Two-dimensional He₂³⁺ at a bond length of 0.6, odd in z: from a local energy fitted at a few configurations to a proof

An electron moves in the xz plane around two fixed nuclei on the z axis: A, of charge 2, at z = −0.3, and B, of charge 2, at z = 0.3. Its distances are a from A and b from B. E is the lowest level that is odd in z. In atomic units, without the constant Coulomb energy between A and B,
  H = −∇²/2 + V, with V = −2/a − 2/b.
A large variational calculation gives E ≈ −8.7227 (computed), and the continuum for this symmetry starts at 0. The task is to prove a lower bound without a basis set.

Use the elliptic coordinates λ = 5(a + b)/3 and μ = 5(a − b)/3, and let p = λ² − μ², so that λ ≥ 1, −1 ≤ μ ≤ 1 and V = −40λ/(3p). The lowest state is unique and has no nodes beyond those that its symmetry forces, so it is χ times a function of λ and μ that is even in μ, where χ = z. As ∇²χ = 0, ∇²(χf) = χΔf, where Δf = ∇²f + 2∇χ·∇f/χ. Then
  |∇λ|² = 100(λ² − 1)/(9p), |∇μ|² = 100(1 − μ²)/(9p), ∇λ·∇μ = 0, Δλ = 100λ/(3p) − 200/(9λp), Δμ = 200/(9μp) − 100μ/(3p).

The local energy of φ = χ exp(−S) is
  W = Hφ/φ = V + ΔS/2 − |∇S|²/2.
For any state ψ of this form, integration by parts gives ⟨ψ|H − W|ψ⟩ = ∫|∇ψ − ψ∇φ/φ|²/2 ≥ 0, so E ≥ inf W (Barta's inequality). Here S must be finite inside the region. It may have cusps, but no kink across a line, which would add a delta function to W. It is easy to choose the coefficients that maximize the lowest W on a sample of configurations, but that proves nothing, since the optimum tends to push W down wherever it is not sampled. So minimize W numerically to find a counterexample, a simple configuration where W is lower, add it to the sample, and optimize again. The coefficients are rounded one at a time, optimizing the rest again. Rounding can lower W a little. The final bound is a round number just below inf W, and its gap to E comes from the printed numbers. Where W can diverge, the constraint is that its leading coefficient is not negative. Limits are for ε → 0⁺.

Take S = αλ + β ln(λ) + γμ²/λ + δλμ², for which
  W = −50β(λ² − 1)/(9λ²p) − 100β/(9λ²p) + 100γ(1 − μ²)/(9λp) + 100(2γ − α)/(9λp) + 100γμ²(λ² − 1)/(9λ³p) + 100γμ²/(9λ³p) + 50β/(3p) + 10(15α + 20δ − 12)λ/(9p) + 100δλ(1 − μ²)/(9p) − 50(9γ + 2δ)μ²/(9λp) − 50δλμ²/(3p) − 50(β/λ + α − γμ²/λ² + δμ²)²(λ² − 1)/(9p) − 50(1 − μ²)(2γμ/λ + 2δλμ)²/(9p).
The last three terms of S were picked by scanning about 17 simple ones, with constants sized from the variational wave function. That scan already optimized S over all configurations, and proved E ≥ −9.05 with
  S = 1.213λ + 0.79 ln(λ) − 0.124μ²/λ − 0.076λμ².
Here the coefficients are found again from a sample, and the known optimum's gap to E sets how finely to round, and when to stop.

Begin with a sample of typical configurations, drawn at random from the variational wave function and moved to the nearest points of a coarse grid:
  λ = 1.5, μ = 1 (on the axis, 0.15 from B): W ≈ −16 + 14.1α + 6.91β − 8.89γ + 0.741δ − (2.36α + 1.57β − 1.05γ + 2.36δ)²
  λ = 1.1, μ = 1 (on the axis, 0.030 from B): W ≈ −69.84 + 39.2α + 31.05β − 72.15γ − 19δ − (2.357α + 2.143β − 1.948γ + 2.357δ)²
  λ = 2, μ = 0 (in the midplane): W ≈ −6.67 + 6.94α + 2.43β + 4.17γ + 16.7δ − (2.04α + 1.02β)²
  λ = 2, μ = 1 (on the axis, 0.30 from B): W ≈ −8.889 + 9.259α + 3.241β − 2.778γ + 1.852δ − (2.357α + 1.179β − 0.5893γ + 2.357δ)²
  λ = 1.25, μ = 0.5 (0.23 from B): W ≈ −12.7 + 9.101α + 5.757β + 12.7γ + 23.44δ − (1.543α + 1.234β − 0.2469γ + 0.3858δ)² − (1.425γ + 2.227δ)²

Round 1. The best coefficients for the sample are about δ = −0.035, γ = −0.33, β = −2.38 and α = 3.024, and the lowest W in it is then −7.42. That is above the computed E, so W must be lower somewhere else.
A counterexample is λ = 1, μ = 1 − ε (at B), where
  εW → 25α/9 + 25β/9 − 25γ/3 − 25δ/9 − 20/3.
With these coefficients that is −2.0, so W → −∞. Add it to the sample.

Round 2. The best coefficients for the sample are about δ = 0.13, γ = −0.444, β = −0.16 and α = 1.361, and the lowest W in it is then −8.20. That is above the computed E, so W must be lower somewhere else.
A counterexample is λ = 1, μ = 0 (between A and B, in the midplane), where
  W = 50α/9 + 50β/9 + 100γ/3 + 100δ/3 − 40/3.
With these coefficients that is −17.13. Add it to the sample.

Round 3. The best coefficients for the sample are about δ = −0.0634, γ = −0.127, β = 0.64 and α = 1.324, and the lowest W in it is then −8.77.
A counterexample is λ = 1/ε + 1, μ = 0 (far away, in the midplane), where
  W → −50α²/9.
With these coefficients that is −9.74. Add it to the sample.

Round 4. The best coefficients for the sample are about δ = −0.07, γ = −0.125, β = 0.73 and α = 1.255, and the lowest W in it is then −8.81.
A counterexample is λ = 4, μ = 0 (in the midplane), where
  W ≈ −3.333 + 3.993α + 0.6727β + 0.5208γ + 8.333δ − (2.282α + 0.5705β)².
With these coefficients that is −9.24. Add it to the sample.

Round 5. The best coefficients for the sample are about δ = −0.077, γ = −0.1224, β = 0.816 and α = 1.189, and the lowest W in it is then −8.85.
A counterexample is λ = 1.2, μ = 1 (on the axis, 0.060 from B), where
  W ≈ −36.36 + 24.41α + 16.48β − 31.57γ − 5.892δ − (2.357α + 1.964β − 1.637γ + 2.357δ)².
With these coefficients that is −9.14. Add it to the sample.

Round 6. The best coefficients for the sample are about δ = −0.088, γ = −0.113, β = 0.797 and α = 1.1975, and the lowest W in it is then −8.97.
A counterexample is λ = 1, μ = 0.8 (between A and B, 0.060 from B), where
  W ≈ −37.037 + 15.432α + 15.432β + 3.7037γ + 23.457δ − (3.7712γ + 3.7712δ)².
With these coefficients that is −9.32. Add it to the sample.

Round 7. The best coefficients for the sample are about δ = −0.082, γ = −0.122, β = 0.812 and α = 1.199, and the lowest W in it is then −8.98.
A counterexample is λ = 1, μ = 0.6 (between A and B, 0.12 from B), where
  W = −8γ² − 16γδ − 8δ² + 625α/72 + 625β/72 + 575γ/24 + 725δ/24 − 125/6.
With these coefficients that is −9.11. Add it to the sample.

Round 8. The best coefficients for the sample are about δ = −0.076, γ = −0.131, β = 0.83 and α = 1.2, and the lowest W in it is then −9.00.
A counterexample is λ = 1.3, μ = 1 (on the axis, 0.090 from B), where
  W ≈ −25.12 + 19.01α + 11.34β − 18.58γ − 1.92δ − (2.357α + 1.813β − 1.395γ + 2.357δ)².
With these coefficients that is −9.12. Add it to the sample.

Round 9. The best coefficients for the sample are about δ = −0.082, γ = −0.12, β = 0.816 and α = 1.2, and the lowest W in it is then −9.01.
A counterexample is λ = 3, μ = 0 (in the midplane), where
  W ≈ −4.444 + 5.144α + 1.166β + 1.235γ + 11.11δ − (2.222α + 0.7407β)².
With these coefficients that is −9.08. Add it to the sample.

Round 10. The best coefficients for the sample are about δ = −0.085, γ = −0.12, β = 0.846 and α = 1.18, and the lowest W in it is then −9.04.
A counterexample is λ = 1.2, μ = 0.9 (0.090 from B), where
  W ≈ −25.4 + 17.05α + 11.51β − 9.48γ + 8.73δ − (1.97α + 1.641β − 1.108γ + 1.596δ)² − (1.942γ + 2.796δ)².
With these coefficients that is −9.13. Add it to the sample.

Round 11. The best coefficients for the sample are about δ = −0.076, γ = −0.125, β = 0.796 and α = 1.21, and the lowest W in it is then −9.04.
No configuration is much lower now. With S = 1.21λ + 0.796 ln(λ) − 0.125μ²/λ − 0.076λμ², the inequality W ≥ −9.06, with its denominators cleared, was verified rigorously for all configurations by Bernstein subdivision. That proves E ≥ −9.06, which leaves a gap of 0.34 to the computed E. This bound is worse than the −9.05 that the scan had already proved. Without rounding, the lowest W in the sample could reach −9.04 (computed). So no coefficients can give more than about that, and the rest of the gap needs more terms.